Casimir bounds for spins 5/2 on a triangle between two hexagons

All 15 sites have spin s = 5/2. H = Σ J Sᵢ·Sⱼ over 24 bonds:
J = 4 on 1–2, 3–4, 5–6, 7–8, 9–10, 11–12
J = 3 on 1–3, 1–5, 3–5, 7–9, 7–11, 9–11
J = 2 on 2–13, 4–14, 6–15, 8–13, 10–14, 12–15
J = 1 on 1–6, 2–3, 4–5, 7–12, 8–9, 10–11
Bound E₀, the lowest of its 4.7×10¹¹ energies, by splitting H into solvable pieces.

Bounds, including those in the coupled state's steps, are rounded outwards (lower ones down, upper ones up). Gaps, the slack and its shares come from the printed numbers.

If H is a sum of pieces, E₀ is at least the sum of their lowest eigenvalues. S(A) sums the spins on the sites A, so S(A)² = Σ s(s+1) + 2Σ Sᵢ·Sⱼ. Two such spins of sizes a and b, coupled to c (written a ⊗ b → c), have S(A)·S(B) = [c(c+1) − a(a+1) − b(b+1)]/2. Images are under the 6 symmetries generated by (1 3 5)(2 4 6)(7 9 11)(8 10 12)(13 14 15) and (1 7)(2 8)(3 9)(4 10)(5 11)(6 12).

Minimizing each bond, E₀ ≥ −6×4×(5/2)×(5/2 + 1) − 6×3×(5/2)×(5/2 + 1) − 6×(5/2)×(5/2 + 1) − 6×2×(5/2)×(5/2 + 1) = −525. That would need S₁·S(2,3,5,6) = −4×8.75 = −35, below its minimum −27.5.

A star is a site with some of its neighbours. A linear program shares the couplings among stars:
  S₁·S(2,3,5) ≥ −(5/2)×(15/2 + 1) = −21.25 [6 images]
  S₁·S(2,3,6) ≥ −(5/2)×(15/2 + 1) = −21.25 [6 images]
  2 S₂·S(1,13) ≥ −2×(5/2)×(5 + 1) = −30; likewise S₄·S(3,14), S₆·S(5,15), S₈·S(7,13), S₁₀·S(9,14) and S₁₂·S(11,15)
Pairs in several pieces get their full J: 2 + 2×1 = 4 on 1–2; 3×1 = 3 on 1–3 (and pairs equivalent by symmetry). So E₀ ≥ −6×21.25 − 6×21.25 − 6×30 = −435. No weights do better: ⟨Sᵢ·Sⱼ⟩ = −8.75 on 1–2, 3–4, 5–6, 7–8, 9–10, 11–12; −6.25 on 1–3, 1–5, 1–6, 2–3, 2–13, 3–5, 4–5, 4–14, 6–15, 7–9, 7–11, 7–12, 8–9, 8–13, 9–11, 10–11, 10–14, 12–15 obeys all such inequalities at this energy. But it makes S(1,2,3)² = 26.25 + 2×(−8.75 − 2×6.25) = −16.25, below its minimum 0.75.

Adding triangles:
  0.5 S(1,2,3)² ≥ 0.5×(1/2)×(3/2) = 0.375; likewise S(1,5,6)², S(3,4,5)², S(7,8,9)², S(7,11,12)² and S(9,10,11)²
  S(1,3,5)² ≥ (1/2)×(3/2) = 0.75; likewise S(7,9,11)²
  2 S₂·S(1,13) ≥ −2×(5/2)×(5 + 1) = −30; likewise S₄·S(3,14), S₆·S(5,15), S₈·S(7,13), S₁₀·S(9,14) and S₁₂·S(11,15)
  S₁·S₂ ≥ −(5/2)×(5/2 + 1) = −8.75; likewise S₃·S₄, S₅·S₆, S₇·S₈, S₉·S₁₀ and S₁₁·S₁₂
Pairs in several pieces get their full J: 2 + 2×1 = 4 on 1–2; 2 + 1 = 3 on 1–3 (and pairs equivalent by symmetry). Subtract the squares' s(s+1) terms, 15×8.75 = 131.25. So E₀ ≥ 6×0.375 + 2×0.75 − 6×30 − 6×8.75 − 131.25 = −360. Bicliques such as S(1,3)·S(2,5) gain nothing.

S(A)², S(B)² and S(A)·S(B) commute, so mixed pieces are solvable too, bonded or not:
  (6/5) S₁·S(2,3,5) + (11/40) S(2,3,5)² is least at 5/2 ⊗ 9/2 → 2: (6/5)×(−55/4) + (11/40)×(99/4) = −1551/160 [6 images]
  (6/25) S(1,2)·S(3,6) + (9/25) S(1,2)² is least at 2 ⊗ 5 → 3: (6/25)×(−12) + (9/25)×6 = −18/25 [6 images]
  −(6/25) S(1,2)·S(4,5) + (3/10) S(1,2)² + (1/50) S(4,5)² is least at 2 ⊗ 5 → 7: −(6/25)×10 + (3/10)×6 + (1/50)×30 = 0 [6 images]
  (37/25) S₂·S(1,13) ≥ −(37/25)×(5/2)×(5 + 1) = −111/5; likewise S₄·S(3,14), S₆·S(5,15), S₈·S(7,13), S₁₀·S(9,14) and S₁₂·S(11,15)
  −(7/100) S₂·S(3,5) + (1/40) S(3,5)² is least at 5/2 ⊗ 3 → 11/2: −(7/100)×(15/2) + (1/40)×12 = −9/40 [6 images]
  (13/25) S₁₃·S(2,8) ≥ −(13/25)×(5/2)×(5 + 1) = −39/5; likewise S₁₄·S(4,10) and S₁₅·S(6,12)
Pairs in several pieces get their full J: 37/25 + 6/5 + 18/25 + 3/5 = 4 on 1–2; 2×6/5 + 11/20 + 6/25 + 1/20 − 6/25 = 3 on 1–3; 11/20 − 7/100 − 2×6/25 = 0 on 1–4; 11/20 + 2×6/25 + 1/25 − 7/100 = 1 on 1–6; 6/25 − 6/25 = 0 on 2–4; 37/25 + 13/25 = 2 on 2–13 (and pairs equivalent by symmetry). Subtract the squares' s(s+1) terms, (1341/100)×(35/4) = 9387/80. So E₀ ≥ −6×1551/160 − 6×18/25 − 6×111/5 − 6×9/40 − 3×39/5 − 9387/80 = −33777/100.

Any state's mean energy bounds E₀ from above. A collinear state with 2, 3, 6, 8, 9, 12, 14 down frustrates 1–5, 2–3, 4–5, 7–11, 8–9, 10–11 and gives −6×25 − 4×18.75 − 6×12.5 − 2×6.25 + 4×6.25 + 2×18.75 = −250. In a coupled state Sᵢ acts as gᵢS(A) (projection theorem), with g = 1 at first. Joining A to B adds the energy K times the product S(A)·S(B), where K = Σ J gᵢgⱼ over the bonds between them:
  Align S(7,13) to 5: g = 1/2.
  Align S(9,14) to 5: g = 1/2.
  Align S(11,15) to 5: g = 1/2.
  S(11,15) with S₁₂, 5 ⊗ 5/2 → 5/2: product (8.75 − 30 − 8.75)/2 = −15, K = 4×(1/2) + 2×(1/2) = 3, energy −45; g scales by (30 − 15)/8.75 = 12/7 and −5/7.
  S₅ with S(11,12,15), 5/2 ⊗ 5/2 → 5: product (30 − 8.75 − 8.75)/2 = 6.25, K = 0, energy 0; g scales by 1/2 and 1/2.
  S(9,14) with S₁₀, 5 ⊗ 5/2 → 5/2: product (8.75 − 30 − 8.75)/2 = −15, K = 4×(1/2) + 2×(1/2) = 3, energy −45; g scales by (30 − 15)/8.75 = 12/7 and −5/7.
  S₃ with S(9,10,14), 5/2 ⊗ 5/2 → 5: product (30 − 8.75 − 8.75)/2 = 6.25, K = 0, energy 0; g scales by 1/2 and 1/2.
  S(5,11,12,15) with S₆, 5 ⊗ 5/2 → 5/2: product (8.75 − 30 − 8.75)/2 = −15, K = 4×(1/2) + 2×(3/7) = 20/7, energy −300/7; g scales by (30 − 15)/8.75 = 12/7 and −5/7.
  S(3,9,10,14) with S₄, 5 ⊗ 5/2 → 5/2: product (8.75 − 30 − 8.75)/2 = −15, K = 4×(1/2) + 2×(3/7) = 20/7, energy −300/7; g scales by (30 − 15)/8.75 = 12/7 and −5/7.
  S(3,4,9,10,14) with S(5,6,11,12,15), 5/2 ⊗ 5/2 → 3: product (12 − 8.75 − 8.75)/2 = −2.75, K = 3×(6/7)×(6/7) + 1×(−5/7)×(6/7) + 3×(36/49)×(36/49) + 1×(−30/49)×(36/49) = 6630/2401, energy < −7.593; g scales by 1/2 and 1/2.
  S₂ with S(3,4,5,6,9,10,11,12,14,15), 5/2 ⊗ 3 → 11/2: product (35.75 − 8.75 − 12)/2 = 7.5, K = 1×(3/7) = 3/7, energy 45/14; g scales by (8.75 + 7.5)/35.75 = 5/11 and 6/11.
  S₁ with S(2…6,9,10,11,12,14,15), 5/2 ⊗ 11/2 → 3: product (12 − 8.75 − 35.75)/2 = −16.25, K = 4×(5/11) + 2×3×(18/77) + 1×(−15/77) = 233/77, energy < −49.172; g scales by (8.75 − 16.25)/12 = −5/8 and 13/8.
  S(1…6,9,10,11,12,14,15) with S₈, 3 ⊗ 5/2 → 11/2: product (35.75 − 12 − 8.75)/2 = 7.5, K = 1×(351/1078) = 351/1078, energy 5265/2156; g scales by (12 + 7.5)/35.75 = 6/11 and 5/11.
  S(1…6,8…12,14,15) with S(7,13), 11/2 ⊗ 5 → 1/2: product (0.75 − 35.75 − 30)/2 = −32.5, K = 2×(195/484)×(1/2) + 4×(5/11)×(1/2) + 2×(5/11)×(1/2) + 2×3×(1053/5929)×(1/2) + 1×(−1755/11858)×(1/2) > 2.22533, energy < −72.323.
So E₀ ≤ −2×45 − 2×300/7 − 7.593 + 45/14 − 49.172 + 5265/2156 − 72.323 < −299.14, with S = 1/2.

method | certified E₀ | relative gap to −313.08
24 bonds | ≥ −525.00 | 68%
+ 93 stars | ≥ −435.00 | 39%
+ 8 triangles | ≥ −360.00 | 15%
+ 6 bicliques | ≥ −360.00 | 15%
33 pieces as above | ≥ −337.77 | 7.9%
best mixed pieces found on pairs, ≤ 6 connected sites, stars or bicliques (0.3 s) | ≥ −337.24 | 7.7%
SDP, ⟨O†O⟩ ≥ 0 for O linear in the spins (19 moments, <0.1 s) | ≥ −373.05 | 19%
SDP, O quadratic (962 moments, 3 s) | ≥ −316.27 | 1.0%
collinear | ≤ −250.00 | 20%
coupled | ≤ −299.14 | 4.5%
matrix-product state (80 multiplets kept, S = 1/2, 5 s) | ≤ −313.08 | 0

Uncertified ⟨Sᵢ·Sⱼ⟩, averaged over images, in the matrix-product state (coupled state in brackets): −7.46 (−7.46) on 1–2, −3.40 (−2.81) on 1–3, 1.77 (2.36) on 1–6, −6.95 (−6.97) on 2–13. The last split's slack, −313.08 + 337.77 = 24.69, divides among its pieces by how far their means in that state (from unrounded correlations) exceed their minima:
piece | mean | minimum | share with images
0.24 S(1,2)·S(3,6) + 0.36 S(1,2)² | 0.35 | −0.72 | 26%
1.2 S₁·S(2,3,5) + 0.275 S(2,3,5)² | −8.78 | −1551/160 | 22%
−0.24 S(1,2)·S(4,5) + 0.3 S(1,2)² + 0.02 S(4,5)² | 0.87 | 0 | 21%
1.48 S₂·S(1,13) | −21.33 | −22.2 | 21%
0.52 S₁₃·S(2,8) | −7.22 | −7.8 | 7%
−0.07 S₂·S(3,5) + 0.025 S(3,5)² | −0.11 | −0.225 | 3%